Uncertainty principles compared for a quadratic-plus-octic potential in two dimensions

(a) A particle in two dimensions has H = −∇² + V with V = 9r⁸ + r² (ħ²/2m = 1). E₀ is its lowest energy with angular momentum ℓ = 1. Find which inequalities for the kinetic energy T bound E₀, and how well.
(b) As in (a), with ℓ = 2.
(c) As in (a), with ℓ = 3.

Bounds are rounded outwards (lower ones down, upper ones up). Gaps and percentages come from the rounded numbers as printed.

(a) Writing ψ = re^(iθ)f(r) makes f a radial function in 4 dimensions, with ∇²f = f″ + 3f′/r and weight r³.

The radial field r^q has divergence (q + 3)r^(q − 1), so Cauchy–Schwarz gives 4T⟨r^(2q)⟩ ≥ (q + 3)²⟨r^(q − 1)⟩². The power means ⟨r^k⟩^(1/k) grow with k.

Hardy, q = −1. T ≥ ⟨1/r²⟩, so H ≥ U = 9r⁸ + r² + 1/r², and
  r²(U − 3) = 9r¹⁰ + r⁴ − 3r² + 1 = (r² − 1/2)²(9r⁶ + 9r⁴ + 27r²/4 + 7/32) + (169/32)(r² − 11/26)² ≥ 0
gives E₀ ≥ 3.

Coulomb, q = 0. With s = 1/⟨1/r⟩, T ≥ 9/(4s²), while ⟨r⁸⟩ ≥ s⁸ and ⟨r²⟩ ≥ s². So ⟨H⟩ ≥ F = 9s⁸ + s² + 9/(4s²), and
  s²(F − 16/3) = 9s¹⁰ + s⁴ − 16s²/3 + 9/4 = s²(s² − 1/2)²(9s⁴ + 9s² + 27/4) + (11/2)(s² − 337/528)² + 479/50688 ≥ 0
gives E₀ ≥ 16/3 > 5.33.

Heisenberg, q = 1. With s = √⟨r²⟩, T ≥ 4/s², while ⟨r⁸⟩ ≥ s⁸ and ⟨r²⟩ = s². So ⟨H⟩ ≥ F = 9s⁸ + s² + 4/s², and
  s²(F − 33/4) = 9s¹⁰ + s⁴ − 33s²/4 + 4 = s²(s² − 2/3)²(9s⁴ + 12s² + 12) + (35/3)(s² − 163/280)² + 311/6720 ≥ 0
gives E₀ ≥ 33/4 = 8.25.

Upper bound. The mean energy of any trial state is at least E₀. The state f = e^(−ar²/2) has ⟨rⁿ⁺²⟩/⟨rⁿ⟩ = (n + 4)/(2a), and kinetic energy 2a. So ⟨H⟩ = 2a + 1080/a⁴ + 2/a, which has a minimum near a = 4.69, and a = 5 gives E₀ ≤ 10 + 216/125 + 2/5 = 1516/125 < 12.13.

A more flexible state does better. Take f = (1 + 7r²/2)φ with φ = e^(−7r²/2), so that f′/φ = −49r³/2. Averaging over the normalized φ², ⟨rⁿ⁺²⟩/⟨rⁿ⟩ = (n + 4)/14, so ⟨r²⟩ = 2/7, ⟨r⁴⟩ = 6/49, ⟨r⁶⟩ = 24/343, ⟨r⁸⟩ = 120/2401, ⟨r¹⁰⟩ = 720/16807 and ⟨r¹²⟩ = 720/16807. Then
  norm = ⟨49r⁴/4 + 7r² + 1⟩ = 3/2 + 2 + 1 = 9/2
  kinetic = ⟨2401r⁶/4⟩ = 42
  potential = ⟨441r¹²/4 + 63r¹⁰ + 9r⁸ + 49r⁶/4 + 7r⁴ + r²⟩ = 1620/343 + 6480/2401 + 1080/2401 + 6/7 + 6/7 + 2/7 = 3386/343
and E₀ ≤ (42 + 3386/343)/(9/2) = 35584/3087 < 11.53.

So 8.25 ≤ E₀ ≤ 11.53, a gap of 29% of the height above the bottom of the well. Numerically (uncertified) E₀ ≈ 11.305. On the same scale the lower bounds 3.00, 5.33 and 8.25 miss it by 73%, 53% and 27%, and the upper bounds 12.13 and 11.53 by 7.3% and 2.0%.

(b) Writing ψ = r²e^(2iθ)f(r) makes f a radial function in 6 dimensions, with ∇²f = f″ + 5f′/r and weight r⁵.

The radial field r^q has divergence (q + 5)r^(q − 1), so Cauchy–Schwarz gives 4T⟨r^(2q)⟩ ≥ (q + 5)²⟨r^(q − 1)⟩².

Hardy, q = −1. T ≥ 4⟨1/r²⟩, so H ≥ U = 9r⁸ + r² + 4/r², and
  r²(U − 33/4) = 9r¹⁰ + r⁴ − 33r²/4 + 4 = r²(r² − 2/3)²(9r⁴ + 12r² + 12) + (35/3)(r² − 163/280)² + 311/6720 ≥ 0
gives E₀ ≥ 33/4 = 8.25.

Coulomb, q = 0. With s = 1/⟨1/r⟩, T ≥ 25/(4s²), while ⟨r⁸⟩ ≥ s⁸ and ⟨r²⟩ ≥ s². So ⟨H⟩ ≥ F = 9s⁸ + s² + 25/(4s²), and
  s²(F − 35/3) = 9s¹⁰ + s⁴ − 35s²/3 + 25/4 = s²(s² − 2/3)²(9s⁴ + 12s² + 12) + (35/3)(s² − 51/70)² + 2/35 ≥ 0
gives E₀ ≥ 35/3 > 11.66.

Heisenberg, q = 1. With s = √⟨r²⟩, T ≥ 9/s², while ⟨r⁸⟩ ≥ s⁸ and ⟨r²⟩ = s². So ⟨H⟩ ≥ F = 9s⁸ + s² + 9/s², and
  s²(F − 31/2) = 9s¹⁰ + s⁴ − 31s²/2 + 9 = (s² − 3/4)²(9s⁶ + 27s⁴/2 + 136s²/9 + 16) + 11s⁶/144 + 7s⁴/96 ≥ 0
gives E₀ ≥ 31/2 = 15.5.

Upper bound. The state f = e^(−ar²/2) has ⟨rⁿ⁺²⟩/⟨rⁿ⟩ = (n + 6)/(2a), and kinetic energy 3a. So ⟨H⟩ = 3a + 3240/a⁴ + 3/a, which has a minimum near a = 5.37, and a = 5 gives E₀ ≤ 15 + 648/125 + 3/5 = 2598/125 < 20.79.

A more flexible state does better. Take f = (1 + 5r²)φ with φ = e^(−15r²/4), so that f′/φ = 5r/2 − 75r³/2. Averaging over the normalized φ², ⟨rⁿ⁺²⟩/⟨rⁿ⟩ = (n + 6)/15, so ⟨r²⟩ = 2/5, ⟨r⁴⟩ = 16/75, ⟨r⁶⟩ = 32/225, ⟨r⁸⟩ = 128/1125, ⟨r¹⁰⟩ = 1792/16875 and ⟨r¹²⟩ = 28672/253125. Then
  norm = ⟨25r⁴ + 10r² + 1⟩ = 16/3 + 4 + 1 = 31/3
  kinetic = ⟨5625r⁶/4 − 375r⁴/2 + 25r²/4⟩ = 200 − 40 + 5/2 = 325/2
  potential = ⟨225r¹² + 90r¹⁰ + 9r⁸ + 25r⁶ + 10r⁴ + r²⟩ = 28672/1125 + 3584/375 + 128/125 + 32/9 + 32/15 + 2/5 = 47426/1125
and E₀ ≤ (325/2 + 47426/1125)/(31/3) < 19.81.

So 15.50 ≤ E₀ ≤ 19.81, a gap of 22% of the height above the bottom of the well. Numerically (uncertified) E₀ ≈ 19.541. On the same scale the lower bounds 8.25, 11.66 and 15.50 miss it by 58%, 40% and 21%, and the upper bounds 20.79 and 19.81 by 6.4% and 1.4%.

(c) Writing ψ = r³e^(3iθ)f(r) makes f a radial function in 8 dimensions, with ∇²f = f″ + 7f′/r and weight r⁷.

The radial field r^q has divergence (q + 7)r^(q − 1), so Cauchy–Schwarz gives 4T⟨r^(2q)⟩ ≥ (q + 7)²⟨r^(q − 1)⟩².

Hardy, q = −1. T ≥ 9⟨1/r²⟩, so H ≥ U = 9r⁸ + r² + 9/r², and
  r²(U − 31/2) = 9r¹⁰ + r⁴ − 31r²/2 + 9 = (r² − 3/4)²(9r⁶ + 27r⁴/2 + 136r²/9 + 16) + 11r⁶/144 + 7r⁴/96 ≥ 0
gives E₀ ≥ 31/2 = 15.5.

Coulomb, q = 0. With s = 1/⟨1/r⟩, T ≥ 49/(4s²), while ⟨r⁸⟩ ≥ s⁸ and ⟨r²⟩ ≥ s². So ⟨H⟩ ≥ F = 9s⁸ + s² + 49/(4s²), and
  s²(F − 989/50) = 9s¹⁰ + s⁴ − 989s²/50 + 49/4 = (s² − 4/5)²(9s⁶ + 72s⁴/5 + 432s²/25 + 9191/500) + (21/20)(s² − 17/25)² ≥ 0
gives E₀ ≥ 989/50 = 19.78.

Heisenberg, q = 1. With s = √⟨r²⟩, T ≥ 16/s², while ⟨r⁸⟩ ≥ s⁸ and ⟨r²⟩ = s². So ⟨H⟩ ≥ F = 9s⁸ + s² + 16/s², and
  s²(F − 389/16) = 9s¹⁰ + s⁴ − 389s²/16 + 16 = s²(s² − 5/6)²(9s⁴ + 15s² + 75/4) + (196/9)(s² − 6/7)² + s⁴/18 ≥ 0
gives E₀ ≥ 389/16 > 24.31.

Upper bound. The state f = e^(−ar²/2) has ⟨rⁿ⁺²⟩/⟨rⁿ⟩ = (n + 8)/(2a), and kinetic energy 4a. So ⟨H⟩ = 4a + 7560/a⁴ + 4/a, which has a minimum near a = 6.00, and a = 6 gives E₀ ≤ 24 + 35/6 + 2/3 = 61/2 = 30.5.

A more flexible state does better. Take f = (1 + 8r²)φ with φ = e^(−4r²), so that f′/φ = 8r − 64r³. Averaging over the normalized φ², ⟨rⁿ⁺²⟩/⟨rⁿ⟩ = (n + 8)/16, so ⟨r²⟩ = 1/2, ⟨r⁴⟩ = 5/16, ⟨r⁶⟩ = 15/64, ⟨r⁸⟩ = 105/512, ⟨r¹⁰⟩ = 105/512 and ⟨r¹²⟩ = 945/4096. Then
  norm = ⟨64r⁴ + 16r² + 1⟩ = 20 + 8 + 1 = 29
  kinetic = ⟨4096r⁶ − 1024r⁴ + 64r²⟩ = 960 − 320 + 32 = 672
  potential = ⟨576r¹² + 144r¹⁰ + 9r⁸ + 64r⁶ + 16r⁴ + r²⟩ = 8505/64 + 945/32 + 945/512 + 15 + 5 + 1/2 = 94601/512
and E₀ ≤ (672 + 94601/512)/29 < 29.55.

So 24.31 ≤ E₀ ≤ 29.55, a gap of 18% of the height above the bottom of the well. Numerically (uncertified) E₀ ≈ 29.216. On the same scale the lower bounds 15.50, 19.78 and 24.31 miss it by 47%, 32% and 17%, and the upper bounds 30.50 and 29.55 by 4.4% and 1.1%.